Building a superpotential for a potential that changes its power in two dimensions, one function at a time

In the continuum in two dimensions, H = −∇² + V(r) (ħ = 1, mass ½), with V(r) = 0.5r⁴/(1 + r²). Bound the lowest level E with m = 0 and with |m| = 2 by factorizing H. Errors are relative to the kinetic energy.

Bounds are rounded outwards (lower ones down, upper ones up). Errors come from the printed numbers, unless stated otherwise; those marked "under" are worst cases, rounded up.

For m = 0 and any φ(r), let A = d/dr − 1/(2r) + φ. On reduced radial functions H = A†A + L, where L = V + φ′ + φ/r − φ², so E ≥ inf L (Barta), as A†A ≥ 0. If the solution of Au = 0 has a finite norm and energy, it gives the upper bound ⟨L⟩. Maximizing inf L is a convex problem. Of 33 candidate terms, each step adds the one that does best and can be rounded and proved in interval arithmetic, with near ties going to the shorter formula. A few of the others, picked by rank, are compared with it, using unrounded and uncertified optima. The tables give each step's bounds, L at a few radii, and the time to round and prove the lower bound. Errors are measured from the middle of the node count's interval.

1. Alone, r leaves an error of 8.9%. Using r/√(25 + r²) instead would make it 1.6 times as large, and using r/(25 + r²) instead would make it 2.3 times as large. With φ = 0.65r, L = 1.3 − 0.4225r² + 0.5r⁴/(1 + r²) ≥ 1.116, tightest at r ≈ 1.2. Here u = √r exp(−0.325r²).
2. Adding r/√(0.25 + r²) removes 61% of the error. That gain would be 97% as large with r e^(−0.5r), under 1% with e^(−2r) and under 1% with a constant. With φ = 0.7r − 0.062r/√(0.25 + r²), L = 1.4 − 0.49r² − 0.124/√(0.25 + r²) + 0.0868r²/√(0.25 + r²) − 0.003844r²/(0.25 + r²) + 0.5r⁴/(1 + r²) + 0.062r²/(0.25 + r²)^(3/2) ≥ 1.152, tightest at r ≈ 0 and 1.4. Here u = √r exp(0.062√(0.25 + r²) − 0.35r²).
3. Adding r e^(−4r²) removes 70% of the error. That gain would be 79% as large with r e^(−5r), 51% with √(5 + r) and under 1% with 1/r. With φ = 0.707r − 0.0826r/√(0.25 + r²) + 0.043r e^(−4r²), φ′ = 0.707 − 0.1652/(1 + 4r²)^(3/2) + 0.043(1 − 8r²)e^(−4r²) and L ≥ 1.1678, tightest at r ≈ 0.72 and 1.2.
4. Adding r/√(25 + r²) removes 45% of the error. That gain would be 94% as large with √r. With φ = 0.707r − 0.093r/√(0.25 + r²) + 0.053r e^(−4r²) + 0.059r/√(25 + r²), φ′ = 0.707 − 0.186/(1 + 4r²)^(3/2) + 0.053(1 − 8r²)e^(−4r²) + 1.475/(25 + r²)^(3/2) and L ≥ 1.1709, tightest at r ≈ 0.63 and 1.6.
5. Adding r/(4 + r²) removes 62% of the error. That gain would be 99% as large with r e^(−2r). With φ = 0.64r − 0.06r/√(0.25 + r²) + 0.0267r e^(−4r²) + 0.513r/√(25 + r²) − 0.2506r/(4 + r²), φ′ = 0.64 − 0.12/(1 + 4r²)^(3/2) + 0.0267(1 − 8r²)e^(−4r²) + 12.825/(25 + r²)^(3/2) + 0.2506(2 + r)(r − 2)/(4 + r²)² and L ≥ 1.1732, tightest at r ≈ 0, 0.79, 1.4 and 2.4.

A validated node count gives 1.174636358 < E < 1.174636360, with a kinetic energy near 0.660.
step | lower | error | upper | error | L(0.09) | L(0.5) | L(1) | L(1.7) | L(3) | time
1 | 1.116 | 8.9% | 1.17543 | 0.12% | 1.297 | 1.219 | 1.127 | 1.153 | 1.548 | 7 ms
2 | 1.152 | 3.4% | 1.174689 | 0.0080% | 1.157 | 1.200 | 1.168 | 1.158 | 1.272 | 40 ms
3 | 1.1678 | 1.0% | 1.174696 | 0.0090% | 1.1717 | 1.1720 | 1.1688 | 1.1768 | 1.2764 | 60 ms
4 | 1.1709 | 0.57% | 1.1746399 | 0.00054% | 1.1738 | 1.1731 | 1.1761 | 1.1714 | 1.2081 | 90 ms
5 | 1.1732 | 0.22% | 1.17463713 | 0.00012% | 1.1751 | 1.1775 | 1.1737 | 1.1736 | 1.1784 | 0.1 s

Refitting without one term multiplies the final unrounded error by 3.9 (r), 3.7 (r/√(0.25 + r²)), 2.6 (r e^(−4r²)), 4.3 (r/√(25 + r²)) and 2.8 (r/(4 + r²)).

For |m| = 2, L = V + φ′ + 5φ/r − φ².

1. Alone, r leaves an error of 1.1%. Using r/√(25 + r²) instead would make it 5.5 times as large, and using r/(25 + r²) instead would make it 10 times as large. With φ = 0.694r, L = 4.164 − 0.481636r² + 0.5r⁴/(1 + r²) ≥ 3.837, tightest at r ≈ 2.1. Here u = r^(5/2) exp(−0.347r²).
2. Adding r/(1 + r²) removes 84% of the error. That gain would be 95% as large with r e^(−0.25r²). With φ = 0.704r − 0.061r/(1 + r²), L = 4.224 − 0.495616r² − 0.366/(1 + r²) + 0.085888r²/(1 + r²) + 0.5r⁴/(1 + r²) + 0.118279r²/(1 + r²)² ≥ 3.8559, tightest at r ≈ 2.1. Here u = r^(5/2) (1 + r²)^(0.0305) exp(−0.352r²).
3. Adding r e^(−2r) removes 98% of the error. That gain would be 96% as large with e^(−r). With φ = 0.70704r − 0.07989r/(1 + r²) + 0.03352r e^(−2r), φ′ = 0.70704 + 0.07989(1 + r)(r − 1)/(1 + r²)² + 0.03352(1 − 2r)e^(−2r) and L ≥ 3.859498, tightest at r ≈ 0.86 and 1.9.

A validated node count gives 3.85956263 < E < 3.85956265, with a kinetic energy near 2.08.
step | lower | error | upper | error | L(0.7) | L(1.4) | L(2) | L(2.6) | L(4) | time
1 | 3.837 | 1.1% | 3.85972 | 0.0076% | 4.009 | 3.869 | 3.837 | 3.853 | 3.987 | 5 ms
2 | 3.8559 | 0.18% | 3.8595662 | 0.00017% | 3.8704 | 3.8612 | 3.8560 | 3.8590 | 3.8894 | 20 ms
3 | 3.859498 | 0.0031% | 3.859562643 | under 7×10⁻⁷% | 3.859857 | 3.859606 | 3.859502 | 3.859580 | 3.859509 | 60 ms

These factorizations alone put the excitation energy between 2.6848 and 2.6864.